Which excitation classes a density-matrix bound needs: HONCO, (8e, 7o)

The model geometry is planar Cs, with these bond lengths in Å: C–O1 1.16; C–N 1.20; N–O2 1.37; O2–H 0.97. Angles: O2–N–C 135°, O1–C–N 164°, H–O2–N 105°. Dihedrals: O2–N–C–O1 180°, H–O2–N–C 180°. H is the Coulomb Hamiltonian of 8 electrons in the 7 natural orbitals of a ¹A′ CASSCF/def2-SVP solution, with 11 inner orbitals (9 a′, 2 a″) kept full. This finite model is defined by its integrals in double precision, and its lower bounds say nothing about the continuum.

Orbitals (Cs labels; main atomic weights):
1 (a′): in-plane π(C–N); N 2p 65%, C 2p 21%
2 (a′): σ(C–O1); O1 2p 64%, C 2p 20%
3 (a″): mixed π; O1 2p 82%, C 2p 9%
4 (a′): in-plane π(C–O1); O1 2p 75%, C 2p 18%
5 (a′): in-plane π*(C–O1, C–N); C 2p 53%, O1 2p 22%, non-valence 11%
6 (a″): π*(C–O1, C–N); C 2p 45%, N 2p 17%, non-valence 24%
7 (a′): σ*(C–O1); C 2s 35%, O1 2p 21%, C 2p 17%, non-valence 13%

The determinant Φ with occupations |2222000⟩ lies at −242.3336 hartree. E is H's lowest singlet eigenvalue, in millihartree (mEh) from there, and −E will be called the correlation energy. If operators are sorted by whether each index is filled or empty in Φ, which classes tighten the lower bound?

Energy bounds are rounded outwards (lower ones down, upper ones up). The gaps and percentages that follow come from the printed numbers.

⟨H⟩ is linear in the one- and two-electron density matrices (the moments), so its minimum under conditions that every state obeys is a lower bound, here certified in interval arithmetic. The minimizing moments are called the optimum. With annihilators a, occupations n = a†a and their total N, ⟨B†B⟩ ≥ 0 for any linear combination B of monomials aa (D), a†a† (Q) or a†a (G). For aaa (T1) or a†aa (T2), the three-electron terms cancel in ⟨B†B + BB†⟩ ≥ 0. The moments are spin-invariant, and obey the sum rules ⟨X(N − 8)⟩ = ⟨XS_z⟩ = 0 for X = 1 or a†a.

Full CI (260 ¹A′ functions) gives a state Ψ with the leading weights |2222000⟩ 0.953, |2211110⟩ 0.012, |2220200⟩ 0.0096, |2121101⟩ 0.0067, |2202020⟩ 0.0061, |2112011⟩ 0.0056 and occupations 1.996, 1.980, 1.967, 1.959, 0.044, 0.033, 0.021. Ψ proves E ≤ −116.186 and is numerically exact, so a lower bound's gap to that is its own slack. DQG gives E ≥ −120.77 in 0.1 s, a gap of 4.584 mEh, or 3.9% of the correlation energy.

Write o for an annihilator on the filled orbitals 1, 2, 3 and 4, and v for one on the empty 5, 6 and 7. The column Φ has ⟨B†B⟩, or ⟨B†B + BB†⟩, in Φ for a monomial B on distinct spin orbitals. Moments are uncertified. Barring one class of monomials from the B of DQG gives:
class | monomials | Φ | E ≥ without it | factor on the gap
oo (D) | C(8,2) = 28 | 1 | −124.26 | ×1.76
ov (D) | 8×6 = 48 | 0 | −120.79 | ×1.00
vv (D) | C(6,2) = 15 | 0 | −124.26 | ×1.76
o†o† (Q) | C(8,2) = 28 | 0 | −127.07 | ×2.37
o†v† (Q) | 8×6 = 48 | 0 | −124.13 | ×1.73
v†v† (Q) | C(6,2) = 15 | 1 | −126.40 | ×2.23
o†o (G) | 8×8 = 64 | 0 | −142.3 | ×5.70
o†v (G) | 8×6 = 48 | 0 | −681 | ×123
v†o (G) | 6×8 = 48 | 1 | −677 | ×122
v†v (G) | 6×6 = 36 | 0 | −128.29 | ×2.64

Without vv, the optimum violates D, for example on orbitals 4 [in-plane π(C–O1)], 5 [in-plane π*(C–O1, C–N)] and 7 [σ*(C–O1)]. Take B₁ = a₄↓a₄↑, B₂ = a₅↓a₅↑ and B₃ = a₇↓a₇↑.
rounded mean of | Ψ | optimum
B₁†B₁ = n₄↑n₄↓ | 0.9698 | 0.9699
B₂†B₂ = n₅↑n₅↓ | 0.0122 | 0.0136
B₃†B₃ = n₇↑n₇↓ | 0.0038 | 0.0038
B₁†B₂ = a†₄↑a†₄↓a₅↓a₅↑ | −0.0989 | −0.1115
B₁†B₃ = a†₄↑a†₄↓a₇↓a₇↑ | −0.0136 | −0.0365
B₂†B₃ = a†₅↑a†₅↓a₇↓a₇↑ | 0.0022 | −0.0015
For B = B₁ + 6B₂ + 5B₃, the last column gives ⟨B†B⟩ = 0.9699 + 36×0.0136 + 25×0.0038 − 12×0.1115 − 10×0.0365 − 60×0.0015 = −0.2385, against 0.3132 in Ψ.

Without o†o†, the optimum violates Q, for example on orbitals 1 [in-plane π(C–N)] and 5 [in-plane π*(C–O1, C–N)]. Take B₁ = a†₅↑a†₅↓ and B₂ = a†₁↑a†₁↓.
rounded mean of | Ψ | optimum
B₁†B₁ = (1−n₅↑)(1−n₅↓) = 1 − n₅↑ − n₅↓ + n₅↑n₅↓ | 0.968 | 0.967
B₂†B₂ = (1−n₁↑)(1−n₁↓) = 1 − n₁↑ − n₁↓ + n₁↑n₁↓ | 0.001 | −0.002
B₁†B₂ = a₅↓a₅↑a†₁↑a†₁↓ = a†₁↑a†₁↓a₅↓a₅↑ | −0.036 | −0.070
The last column's −0.002 for B₂ is already impossible, and the cross term makes it worse. For B = B₁ + 9B₂, ⟨B†B⟩ = 0.967 − 81×0.002 − 18×0.070 = −0.455, against 0.401 in Ψ.

Without o†v, the optimum violates G, for example on orbitals 2 [σ(C–O1)], 3 [mixed π], 6 [π*(C–O1, C–N)] and 7 [σ*(C–O1)]. Take B₁ = a†₆↑a₃↑, B₂ = a†₂↑a₇↑ and B₃ = a†₂↓a₇↓.
rounded mean of | Ψ | optimum
B₁†B₁ = n₃↑(1−n₆↑) = n₃↑ − n₃↑n₆↑ | 0.983 | 0.900
B₂†B₂ = (1−n₂↑)n₇↑ = n₇↑ − n₂↑n₇↑ | 0.009 | 0.096
B₃†B₃ = (1−n₂↓)n₇↓ = n₇↓ − n₂↓n₇↓ | 0.009 | 0.096
B₁†B₂ = a†₃↑a₆↑a†₂↑a₇↑ = −a†₂↑a†₃↑a₇↑a₆↑ | −0.031 | −0.293
B₁†B₃ = a†₃↑a₆↑a†₂↓a₇↓ = −a†₂↓a†₃↑a₇↓a₆↑ | −0.044 | −0.294
B₂†B₃ = a†₇↑a₂↑a†₂↓a₇↓ = −a†₂↓a†₇↑a₇↓a₂↑ | 0.006 | 0.000
For B = B₁ + 2B₂ + 2B₃, the last column gives ⟨B†B⟩ = 0.900 + 4×0.096 + 4×0.096 − 4×0.293 − 4×0.294 + 8×0.000 = −0.680, against 0.803 in Ψ.

Now add one three-index class to DQG. An eigenvalue is the least value of a condition's mean square over B with coefficients of norm 1, here at the DQG optimum (– if above −10⁻⁵).
class | monomials | Φ | eigenvalue | E ≥ | gap closed
ooo (T1) | C(8,3) = 56 | 1 | – | −120.77 | 0%
oov (T1) | C(8,2)×6 = 168 | 0 | −0.0017 | −120.32 | 9.8%
ovv (T1) | 8×C(6,2) = 120 | 0 | −0.0014 | −120.62 | 3.3%
vvv (T1) | C(6,3) = 20 | 1 | – | −120.77 | 0%
o†oo (T2) | 8×C(8,2) = 224 | 0 | −0.00044 | −120.74 | 0.7%
o†ov (T2) | 8×8×6 = 384 | 0 | −0.0015 | −119.97 | 17%
o†vv (T2) | 8×C(6,2) = 120 | 1 | – | −120.77 | 0%
v†oo (T2) | 6×C(8,2) = 168 | 1 | – | −120.77 | 0%
v†ov (T2) | 6×8×6 = 288 | 0 | −0.0011 | −120.42 | 7.6%
v†vv (T2) | 6×C(6,2) = 90 | 0 | – | −120.77 | 0%

Within o†ov, the DQG optimum violates T2, for example on orbitals 1 [in-plane π(C–N)], 2 [σ(C–O1)], 4 [in-plane π(C–O1)] and 7 [σ*(C–O1)]. Take B₁ = a†₄↑a₇↑a₂↑ and B₂ = a†₁↑a₇↑a₂↑ (braces are anticommutators).
rounded mean of | Ψ | DQG
{B₁†, B₁} = n₂↑(1−n₄↑)n₇↑ + (1−n₂↑)n₄↑(1−n₇↑) = n₄↑ − n₂↑n₄↑ + n₂↑n₇↑ − n₄↑n₇↑ | 0.0012 | 0.0007
{B₂†, B₂} = (1−n₁↑)n₂↑n₇↑ + n₁↑(1−n₂↑)(1−n₇↑) | 0.0008 | −0.0001
{B₁†, B₂} = −[n₂↑n₇↑ − (1−n₂↑)(1−n₇↑)]a†₁↑a₄↑ = (1 − n₂↑ − n₇↑)a†₁↑a₄↑ | −0.0001 | −0.0008
The last column's −0.0001 for B₂ is already impossible, and the cross term makes it worse. For B = B₁ + B₂, ⟨B†B + BB†⟩ = 0.0007 − 0.0001 − 2×0.0008 = −0.0010, against 0.0018 in Ψ. Alone, this 2×2 block gives E ≥ −120.73, closing 0.9% of the gap.

Two classes in the same B also bring their cross terms. The best six of the 21 pairs within T1 or T2:
pair | their separate shares | E ≥ | gap closed
o†oo with v†ov | 0.7% and 7.6% | −119.15 | 35%
o†ov with v†vv | 17% and 0% | −119.17 | 35%
o†ov with v†oo | 17% and 0% | −119.27 | 33%
o†ov with v†ov | 17% and 7.6% | −119.49 | 28%
ooo with ovv | 0% and 3.3% | −119.60 | 26%
o†oo with o†ov | 0.7% and 17% | −119.79 | 21%

Across o†oo and v†ov, the DQG optimum violates T2, for example on orbitals 2 [σ(C–O1)], 3 [mixed π], 6 [π*(C–O1, C–N)] and 7 [σ*(C–O1)]. Take B₁ = a†₃↓a₃↑a₂↓ and B₂ = a†₇↑a₆↑a₃↑.
rounded mean of | Ψ | DQG
{B₁†, B₁} = n₂↓n₃↑(1−n₃↓) + (1−n₂↓)(1−n₃↑)n₃↓ = n₃↓ + n₂↓n₃↑ − n₂↓n₃↓ − n₃↑n₃↓ | 0.0105 | 0.0116
{B₂†, B₂} = n₃↑n₆↑(1−n₇↑) + (1−n₃↑)(1−n₆↑)n₇↑ | 0.0010 | −0.0001
{B₁†, B₂} = −[n₃↑ + (1−n₃↑)]a†₂↓a†₇↑a₆↑a₃↓ = −a†₂↓a†₇↑a₆↑a₃↓ | 0.0010 | 0.0021
The last column's −0.0001 for B₂ is already impossible, and the cross term makes it worse. For B = B₁ − 4B₂, ⟨B†B + BB†⟩ = 0.0116 − 16×0.0001 − 8×0.0021 = −0.0068, against 0.0185 in Ψ. Alone, this 2×2 block gains next to nothing.

Across o†ov and v†vv, the DQG optimum violates T2, for example on orbitals 2 [σ(C–O1)], 4 [in-plane π(C–O1)], 5 [in-plane π*(C–O1, C–N)] and 7 [σ*(C–O1)]. Take B₁ = a†₇↓a₇↑a₅↑ and B₂ = a†₄↓a₇↑a₂↑.
rounded mean of | Ψ | DQG
{B₁†, B₁} = n₅↑n₇↑(1−n₇↓) + (1−n₅↑)(1−n₇↑)n₇↓ = n₇↓ + n₅↑n₇↑ − n₅↑n₇↓ − n₇↑n₇↓ | 0.00502 | 0.00410
{B₂†, B₂} = n₂↑(1−n₄↓)n₇↑ + (1−n₂↑)n₄↓(1−n₇↑) | 0.00068 | 0.00041
{B₁†, B₂} = [n₇↑ + (1−n₇↑)]a†₄↓a†₅↑a₇↓a₂↑ = a†₄↓a†₅↑a₇↓a₂↑ | 0.00077 | 0.00172
In the last column the cross term's size exceeds the Cauchy–Schwarz limit √(0.00410×0.00041) = 0.00130. For B = B₁ − 2B₂, ⟨B†B + BB†⟩ = 0.00410 + 4×0.00041 − 4×0.00172 = −0.00114, against 0.00466 in Ψ. Alone, this 2×2 block gains next to nothing.

From the best pair, classes are added according to the eigenvalue that they expose at the last optimum.
added | eigenvalue | spin-adapted operators | E ≥ | gap over −E | DQG gap closed | seconds
o†oo, v†ov | −0.0023 | 196 | −119.15 | 2.6% | 35% | 0.2
o†ov | −0.00062 | 340 | −118.79 | 2.2% | 43% | 0.6
o†vv | −0.00087 | 388 | −117.097 | 0.78% | 80% | 0.8
v†oo | −0.00027 | 454 | −116.887 | 0.60% | 85% | 1.0
v†vv | −0.00025 | 490 | −116.619 | 0.37% | 91% | 1.2
ooo, oov, ovv, vvv | not calculated | 637 | −116.619 | 0.37% | 91% | 1.3

With 31% of the operators, o†oo and v†ov bring 39% of what all of T1 and T2 bring.